Exactly solvable pieces for the SU(3) Heisenberg model on a bond-depleted checkerboard lattice, J = (1, 1/4, 1/2)

SU(3) spins, each with three colours, sit on an infinite checkerboard lattice with 1/6 of its bonds removed. Its 2D cell has eight sites (A1 to A8), and A7(−1,−1) is A7 shifted by (−1,−1) cells. Each cell's 20 bonds form three symmetry classes:
class 1, J₁ = 1: A1–A2, A1–A3, A2–A6, A3–A6, A4–A7(−1,−1), A4–A8, A5–A7, A5–A8(1,1) (making squares)
class 2, J₂ = 1/4: A1–A4, A2–A7(0,−1), A3–A8(0,1), A5–A6 (making dimers)
class 3, J₃ = 1/2: A1–A8, A1–A8(0,1), A2–A4, A2–A4(1,0), A3–A5, A3–A5(−1,0), A6–A7, A6–A7(0,−1) (making chains)
H = Σ J Pᵢⱼ counts each bond once, and Pᵢⱼ swaps two sites' colours. Bound the ground-state energy per site, e.

Decimal bounds are rounded outwards (lower ones down, upper ones up). Gaps and percentages come from the printed numbers.

Let pₖ be the mean of ⟨P⟩ over class k. The classes have 1, 1/2 and 1 bonds per site, so e = p₁ + (1/8)p₂ + (1/2)p₃. An operator inequality on a small piece, averaged over its symmetry copies, constrains p₁, p₂ and p₃ in any state. Minimizing e under such constraints gives a lower bound. A piece's sites are numbered as listed. The sum C of all swaps within a set equals Σ (column − row) over the boxes of its Young diagram, which has at most three rows, and subsets' diagrams combine by the Littlewood–Richardson rule. Diagrams are given by row lengths, in the order of the C terms.

Single bonds allow −1 ≤ p₁, p₂, p₃ ≤ 1, so e ≥ −13/8, with the optimum p = (−1, −1, −1).

Stars.
(a) On the three-arm star {A1, A2, A3, A4}, P₁₂+P₁₃+P₁₄ = C(1…4) − C(2…4) has minimum −2, at [2,1,1] [2,1] (C = −2, 0), and next −1, at [3,1] [3] (C = 2, 3). Its bonds 1–2, 1–3 (class 1) and 1–4 (class 2) give 2p₁ + p₂ ≥ −2, which the last optimum's −3 violates.
(b) The three-arm star {A1, A2, A3, A8} has the levels of (a). Its bonds 1–2, 1–3 (class 1) and 1–4 (class 3) give 2p₁ + p₃ ≥ −2, which the last optimum's −3 violates.
(c) On the four-arm star {A1, A2, A3, A8, A8(0,1)}, P₁₂+P₁₃+P₁₄+P₁₅ = C(1…5) − C(2…5) has minimum −2, at [2,2,1] [2,2] (C = −2, 0) and [3,1,1] [3,1] (C = 0, 2), and next −1, at [4,1] [4] (C = 5, 6). Its bonds 1–2, 1–3 (class 1) and 1–4, 1–5 (class 3) give 2p₁ + 2p₃ ≥ −2, which the last optimum's −4 violates.
By (a), (b) and (c), e = (1/8)(2p₁ + p₂) + (1/4)(2p₁ + p₃) + (1/8)(2p₁ + 2p₃) ≥ −1/4 − 1/2 − 1/4 = −1, now at p = (−1, 0, 0).

Simplices gain nothing, as p = (−1, 0, 0) still satisfies the one inequality kept for these pieces: p₁ + p₂ + p₃ ≥ −3, from equal weights on the triangle {A1, A4, A8}.

Complete multipartite pieces.
(d) On the square {A1, A6, A2, A3} (opposite corners first), P₁₃+P₁₄+P₂₃+P₂₄ = C(1…4) − C(3,4) − C(1,2) has minimum −2, at [2,1,1] [2] [1,1] (C = −2, 1, −1) and [2,2] [2] [2] (C = 0, 1, 1), up to swapping like groups of sites, and next 0, for example at [2,1,1] [1,1] [1,1] (C = −2, −1, −1). Its four bonds of class 1 give 4p₁ ≥ −2, which the last optimum's −4 violates.
The new optimum also rests on a piece of an earlier kind.
(e) On the five-arm star {A1, A2, A3, A4, A8, A8(0,1)}, P₁₂+P₁₃+P₁₄+P₁₅+P₁₆ = C(1…6) − C(2…6) has minimum −2, at [3,2,1] [3,2] (C = 0, 2) and [4,1,1] [4,1] (C = 3, 5), and next −1, for example at [2³] [2,2,1] (C = −3, −2). Its bonds 1–2, 1–3 (class 1), 1–4 (class 2) and 1–5, 1–6 (class 3) give 2p₁ + p₂ + 2p₃ ≥ −2, which the last optimum's −2 just meets.
By (c), (e) and (d), e = (1/8)(2p₁ + 2p₃) + (1/8)(2p₁ + p₂ + 2p₃) + (1/8)(4p₁) ≥ −1/4 − 1/4 − 1/4 = −3/4, now at p = (−1/2, 0, −1/2).

Pieces with weighted inner bonds gain nothing, as p = (−1/2, 0, −1/2) still satisfies all 38 inequalities kept for these pieces, which aren't listed here.

Trial states give upper bounds.
A group of n sites, antisymmetrized in n colours, has P = −1 inside. Between groups of n and m sites with s colours in common, ⟨P⟩ = s/(nm).
Colour {A1, A2} with 1,2, {A3, A6} with 2,3, {A4, A8} with 1,3 and {A5, A7} with 1,2, and repeat in every cell. Then p₁ = (4 × (−1) + 4 × 1/4)/8 = −3/8, p₂ = (3 × 1/4 + 1/2)/4 = 5/16 and p₃ = 1/4, so e ≤ −27/128 < −0.2109.
Colour {A1, A2, A8} with 1,2,3, {A3, A6} with 1,2 and {A4, A5(−1,−1), A7(−1,−1)} with 1,2,3, and repeat in every cell. Then p₁ = (4 × (−1) + 4 × 1/3)/8 = −1/3, p₂ = 1/3 and p₃ = (−1 + 7 × 1/3)/8 = 1/6, so e ≤ −5/24 < −0.2083.
Random colours have e = 13/24, and the first state gains 289/384 on that.

Each row keeps the pieces above it, except in the last column. Gaps run from the exact fractions above to the −27/128 of the first state, relative to that gain.
pieces added | inequalities kept for these pieces (the strongest for each left side) | e ≥ | gap | e ≥ from these and single bonds
single bonds | 6 | −1.6250 | 188% | −1.6250
stars | 13 | −1.0000 | 105% | −1.0000
simplices | 1 | −1.0000 | 105% | −1.6250
complete multipartite pieces | 2 | −0.7500 | 72% | −0.8750
pieces with weighted inner bonds | 38 | −0.7500 | 72% | −1.0250
The last column also rests on:
  2p₁ + 2p₃ ≥ −2, from equal weights on the square {A1, A4, A2, A8} (opposite corners first)
  2p₁ − p₂ + 2p₃ ≥ −3, from weights 2 (1–2, 1–3) and −1 (2–3) on the triangle {A1, A3, A8(0,1)}
  4p₁ + p₂ + 3p₃ ≥ −4, from weights 2 (3–4, 3–5) and 1 (1–2, 1–3, 1–4, 1–5) on the 5-site piece {A1, A3, A4, A2, A8}
  for complete multipartite pieces, e = (1/8)p₂ + (1/4)(2p₁ + 2p₃) + (1/8)(4p₁) ≥ −1/8 − 1/2 − 1/4 = −7/8
  for pieces with weighted inner bonds, e = (7/20)p₁ + (1/40)(2p₁ − p₂ + 2p₃) + (3/20)(4p₁ + p₂ + 3p₃) ≥ −7/20 − 3/40 − 3/5 = −41/40
Of the inequalities kept in all rows together, 45 aren't printed above, as no bound in the table needs them.

So −0.7500 ≤ e ≤ −0.2109. The first state leaves slack 7/4 in (c), 33/16 in (e) and 1/2 in (d). Multiplied by 1/8, 1/8 and 1/8, that is 40.6%, 47.8% and 11.6% of the gap of 69/128. With e ≤ −27/128, single bonds and the lettered inequalities force −0.500 ≤ p₁ ≤ 0.386; p₃ ≤ 0.829.

Varying J₃ alone needs no new inequality. The bound is then a broken line:
J₃ | optimal p | e ≥
0 to 1/4 | (−1/2, −1, 0) | −5/8
1/4 to 1 | (−1/2, 0, −1/2) | −1/2 − (1/2)J₃
1 to 2 | (0, 0, −1) | −J₃